Vibrational levels v = 0 to 6 of ²⁶Mg³¹P⁻

The ³Π state of ²⁶Mg³¹P⁻, not rotating and with electron spin ignored, is modelled in cm⁻¹ on the whole line by

H = −3.054 d²/dx² + V, V = 9630y² + 600y³ − 500y⁴ − 500y⁵ + 200y⁶, y = 1 − e⁻ˣ < 1.

Here x = 1.6(r − 2.421) for a bond length r in Å, and the reduced mass 14.13 u gives the kinetic coefficient K = 3.054. V was fitted to B3LYP/def2-TZVPPD energies from 2.14 to 2.94 Å (rms error 1 cm⁻¹ about its unrounded minimum) and made to keep a single well outside that range; the rounded numbers define H.

Enclose the eigenvalues E₀ < … < E₆. Could a single Morse curve have these 7 levels? All claims are about this model, not about experiment.

Bounds, including derived ones and any figure marked "at least", are rounded outwards (lower ones down, upper ones up). Unless stated otherwise, widths and differences come from the printed numbers.

A lower bound on E₆ from a trial function needs one on E₇ first. The Morse curve M = 9320(y + 0.0063)² − 10 lies under V, since V − M ≈ 9.63 − 117.4y + 310y² + 600y³ − 500y⁴ − 500y⁵ + 200y⁶ is never negative for y ≤ 1 (Sturm's theorem). Its levels, 339.547(v + ½) − 3.054(v + ½)² − 10, are lower bounds by the min–max principle: E₀ ≥ 159.0, E₁ ≥ 492.4, E₂ ≥ 819.7, E₃ ≥ 1141.0, E₄ ≥ 1456.1, E₅ ≥ 1765.1, E₆ ≥ 2068.0 and E₇ ≥ 2364.8.

As trial functions take φ_v = exp(−(55.7 − v)x − 56e⁻ˣ) L_v^(111.4 − 2v)(112e⁻ˣ), with L a Laguerre polynomial. They are the eigenfunctions of a Morse curve close to 9577.3(y + 0.00357)², and their mean energies ε and variances σ² are rational. Kato's inequalities, ε − σ²/(β − ε) ≤ E_v ≤ ε + σ²/(ε − α) for E_(v−1) ≤ α < ε < β ≤ E_(v+1), pass each level's best bound so far to its neighbour. Going down, the first step is 2100.8525 − 108.98/(2364.8 − 2100.8525) for E₆. Going up from E₀ ≤ 170.729, the first step is 507.5953 + 54.249/336.8663 for E₁.

v | ε | σ² | lower | upper
0 | 170.7290 | 26.27 | 170.650 | 170.729
1 | 507.5953 | 54.249 | 507.431 | 507.757
2 | 838.4224 | 51.831 | 838.262 | 838.580
3 | 1163.1850 | 43.028 | 1163.049 | 1163.318
4 | 1481.8591 | 43.888 | 1481.718 | 1481.997
5 | 1794.4221 | 64.208 | 1794.212 | 1794.628
6 | 2100.8525 | 108.98 | 2100.439 | 2101.209

Lehmann's method uses all functions at once: if (H − λ)(H − 2364.8) is negative on a j-dimensional space, at least j levels lie between λ and 2364.8, and as at most 7 lie below that, E_(7−j) > λ. Take exp(−(49.7 + k)x − 56e⁻ˣ) for k = 0, …, N − 1, which span φ₀ to φ₆ at N = 7. With Ritz values from above, the widths for some of the levels, in parts per million of the fundamental (336.9 cm⁻¹), are as follows. The first row is the table above, and the others are taken before rounding. Only the first row's time includes optimizing the exponents.

functions | E₀ | E₁ | E₃ | E₄ | E₅ | E₆ | time
one each | 230 | 970 | 800 | 830 | 1200 | 2300 | 600 ms
N = 7 | 0.0023 | 0.16 | 34 | 120 | 280 | 1000 | 8 ms
N = 11 | <0.001 | <0.001 | <0.001 | <0.001 | 0.012 | 4.4 | 10 ms
N = 15 | <0.001 | <0.001 | <0.001 | <0.001 | <0.001 | <0.001 | 10 ms

Combining the same 7 functions divides the width by 100000 for E₀, and by 2.3 for E₆. For v = 2 and 3, ε is provably below E_v (by up to 0.018), so the mean alone would have been a false upper bound. The best of these enclosures for ²⁶Mg³¹P⁻, rounded outwards, are:

v | E_v | E_v − 2E_(v−1) + E_(v−2)
0 | [170.65538, 170.65539] | –
1 | [507.58737, 507.58738] | –
2 | [838.44006, 838.44007] | [−6.07932, −6.07928]
3 | [1163.19847, 1163.19848] | [−6.09430, −6.09426]
4 | [1481.84734, 1481.84735] | [−6.10956, −6.10952]
5 | [1794.37125, 1794.37126] | [−6.12498, −6.12494]
6 | [2100.75472, 2100.75473] | [−6.14046, −6.14042]

A Morse spectrum has equal second differences, so these levels are not one. Extrapolating it from the lowest three gives 15E₂ − 24E₁ + 10E₀ for v = 6. That lies in [2101.05758, 2101.05807], and is too high by at least 0.30 cm⁻¹.

Gaps and ratios use the printed bounds unless stated. Intermediate decimals and uncertified values are each rounded from full precision.